Thermal magnetization of the spin-½ transverse-field Ising ferromagnet on the CdSO₄ net with two types of bond at T = 10

The infinite CdSO₄ net has sites A and B in each cell (x,y,z). With a bare letter meaning cell 0, the bonds of type 1 are the translates of A–A(0,1,0), A–B and B–B(1,0,0); those of type 2 are the translates of A–B(0,0,−1). Each site has Pauli matrices X, Y, Z, and H is the sum of −XᵢXⱼ over bonds of type 1, −2 XᵢXⱼ over bonds of type 2 and −Zᵢ over sites. Bound ⟨Z₁⟩, where spin 1 is on A, in any equilibrium state at temperature T = 10 that has all of H's symmetries.

Bounds are rounded outwards (lower ones down, upper ones up), unless marked "about". Gaps come from the printed numbers.

In equilibrium no local operator a can lower the free energy, which gives the energy–entropy balance ⟨a†[H,a]⟩/T ≥ ⟨a†a⟩ ln(⟨a†a⟩/⟨aa†⟩). The right side is convex, and so at least its tangent (1 + t)⟨a†a⟩ − c⟨aa†⟩ whenever c ≥ eᵗ.

Number the nearby sites 2 = B(0,0,−1), 3 = A(0,1,0), 4 = A(0,−1,0), 5 = B, 6 = A(0,0,−1), 7 = B(1,0,−1), 8 = B(−1,0,−1). Then [H, X₁] = −2iY₁ and [H, Z₁] = 2iY₁X₃ + 2iY₁X₄ + 2iY₁X₅ + 4iY₁X₂, and so on. Symmetry, with complex conjugation, reduces the averages needed below to m₁ = ⟨Z₁⟩, m₂ = ⟨X₁X₂⟩, m₃ = ⟨X₁X₅⟩ and m₄ = ⟨X₁X₃⟩. Each inequality is scaled to whole numbers.

For a lower bound:
a = X₁X₂ has ⟨a†a⟩ = 1, ⟨aa†⟩ = 1 and ⟨a†[H,a]⟩ = 4m₁, and with t = 0, c = 1 gives m₁ ≥ 0.
So m₁ ≥ 0.

For an upper bound:
a = X₂ − iY₂ has ⟨a†a⟩ = 2 + 2m₁, ⟨aa†⟩ = 2 − 2m₁ and ⟨a†[H,a]⟩ = 4 + 4m₁ + 4m₂ + 2m₃ + 4m₄, and with t = 1/2, c = 5/3 gives 11 − 89m₁ + 6m₂ + 3m₃ + 6m₄ ≥ 0.
As no m exceeds 1 in size, m₁ ≤ 26/89, about 0.292.

Imposing this for every a on k connected sites, at 12 equally spaced t up to ±0.6875, with stationarity and positive density matrices on k + 1 sites, is a semidefinite program. Gaps are relative to the last interval's midpoint, 0.0985.
k | shapes of k sites | unknown averages | m₁ ≥ | m₁ ≤ | gap | time
1 | 1 | 10 | 0.048 | 0.184 | 138% | 0.07 s
2 | 3 | 48 | 0.077 | 0.126 | 50% | 0.3 s
3 | 4 | 475 | 0.085 | 0.112 | 27% | 5 s

At k = 3, the range is [−0.819, 0.819] without the balance inequalities, [0.085, 0.206] with only the negative t, [0.072, 0.112] with only the positive t, and [0.081, 0.114] with four t up to ±0.5625. Leaving out stationarity gives [0.081, 0.116]. At other temperatures, with the t spaced to suit, it is [0.024, 0.026] at T = 40, [0.046, 0.054] at T = 20, [0.138, 0.236] at T = 5 and [0.173, 0.431] at T = 5/2.